Stark shift of S-methyl thioacetate at 5 kV/cm

Treat S-methyl thioacetate (SMILES CSC(C)=O), with the dihedral O–C–S–C near 0°, as a rigid rotor with principal axes a, b and c, ignoring nuclear spin and any torsion or inversion (whose tunnelling can average away a component of a real dipole). Its calculated dipole (B3LYP/def2-SVPD) is 0.24 D along the a axis and 1.35 D along the b axis. With no angular momentum about the field, a state is a function of the field's direction n = (x, y, z) in the frame (a, b, c). In GHz, with its rounded rotational constants, a coupling of 0.5034 per D·kV/cm and L = −i n×∇ on the unit sphere,

H = 7.24 L_x² + 3.06 L_y² + 2.21 L_z² − 0.6x − 3.4y.

Bound its lowest eigenvalue E, and how well 5 kV/cm orients the dipole. All claims are about this model, not about experiment.

Bounds, including derived ones and any figure marked "at least", are rounded outwards (lower ones down, upper ones up), and the field term's minimum is rounded down. Gaps and percentages come from the printed bounds.

The field term alone gives E ≥ −3.45254. To use the kinetic energy, take Barta's bound E ≥ min Hψ/ψ with ψ = exp(k·n). The linear part of this local energy is (5.27k_x − 0.6)x + (9.45k_y − 3.4)y, when k_z = 0, and the rest is −7.24(n×k)_x² − 3.06(n×k)_y² − 2.21(n×k)_z². Cancelling the linear part, with k ≈ (0.114, 0.36, 0), proves E ≥ −0.977. The better choice k = (0.09, 0.3, 0) has

Hψ/ψ ≈ −0.1257x − 0.565y − 0.1989x² + 0.1193xy − 0.0179y² − 0.6764z².

Add 0.677(x² + y² + z² − 1), which is zero, and complete the squares:

0.4781(x + 0.1248y − 0.1315)² + 0.6517(y − 0.4215)² + 0.000614z² − 0.801.

Done in exact fractions, this gives E ≥ −0.802.

From above, k = (0.11, 0.35, 0) has |⟨n⟩| = coth 2|k| − 1/(2|k|) = 0.236234, with |k| = 0.366879, and energy (0.236234/0.366879)(2.635·0.11² + 4.725·0.35² − 0.6·0.11 − 3.4·0.35). Hence E ≤ −0.4155.

For a convergent ladder, keep the spherical harmonics up to J, and within the rest replace the field term by its minimum, about −3.45254. That lowers H and leaves only shell J + 1 coupled; higher shells lie above 2.21(J + 2)(J + 3) − 3.45254. At J = 0 the coupled levels solve E = −0.6²/[3(1.817 − E)] − 3.4²/[3(5.997 − E)], the rest of shell 1 lies at 6.847, and the bound is the least of all these.

J | lower | Ritz (upper) | gap/|E| | time
0 | −0.64 | 0 | 153% | 4 ms
1 | −0.4183 | −0.4118 | 1.6% | 8 ms
2 | −0.417206 | −0.417186 | 0.0048% | 6 ms
3 | −0.41720412 | −0.41720408 | 9.6×10⁻⁶% | 6 ms

So the exponentials miss E by 92% from below and 0.41% from above, and the ladder passes them at J = 0 and J = 2. Second-order perturbation theory, −(0.6²/5.27 + 3.4²/9.45)/3 = −0.4305, is too low by at least 0.013. Harmonic libration about the field, with quanta 3.906 and 7.009, gives half their sum less 3.45254, or 2.005, too high by at least 2.4. Taken alone, the dipole along a gives [−0.022699, −0.022698] and the dipole along b gives [−0.39627, −0.39626]; their sum is too low by at least 0.0017.

E is concave in the field, and its slope against the relative field is −√(0.6² + 3.4²)⟨cos⟩, for the angle between dipole and field. At 4.95 and 5.05 kV/cm it is at least −0.409145 and −0.425336, against at most −0.417204 midway. So (−0.409145 + 0.417204)/0.01 ≤ √(0.6² + 3.4²)⟨cos⟩ ≤ (−0.417204 + 0.425336)/0.01, and for S-methyl thioacetate ⟨cos⟩ lies in [0.2334, 0.2356]. The last Ritz state has ⟨n⟩ = (0.07, 0.226, 0), uncertified, for a dipole along (0.174, 0.985, 0). The next eigenvalue of this H, 5.27 above E without a field, lies in [5.114963, 5.114966] by the last row's matrices, which is 5.53216 to 5.53218 above it.

Gaps and ratios use the printed bounds unless stated. Intermediate decimals and uncertified values are each rounded from full precision. The comparisons with E use the table's best bounds, which are tighter than the worked exponentials'.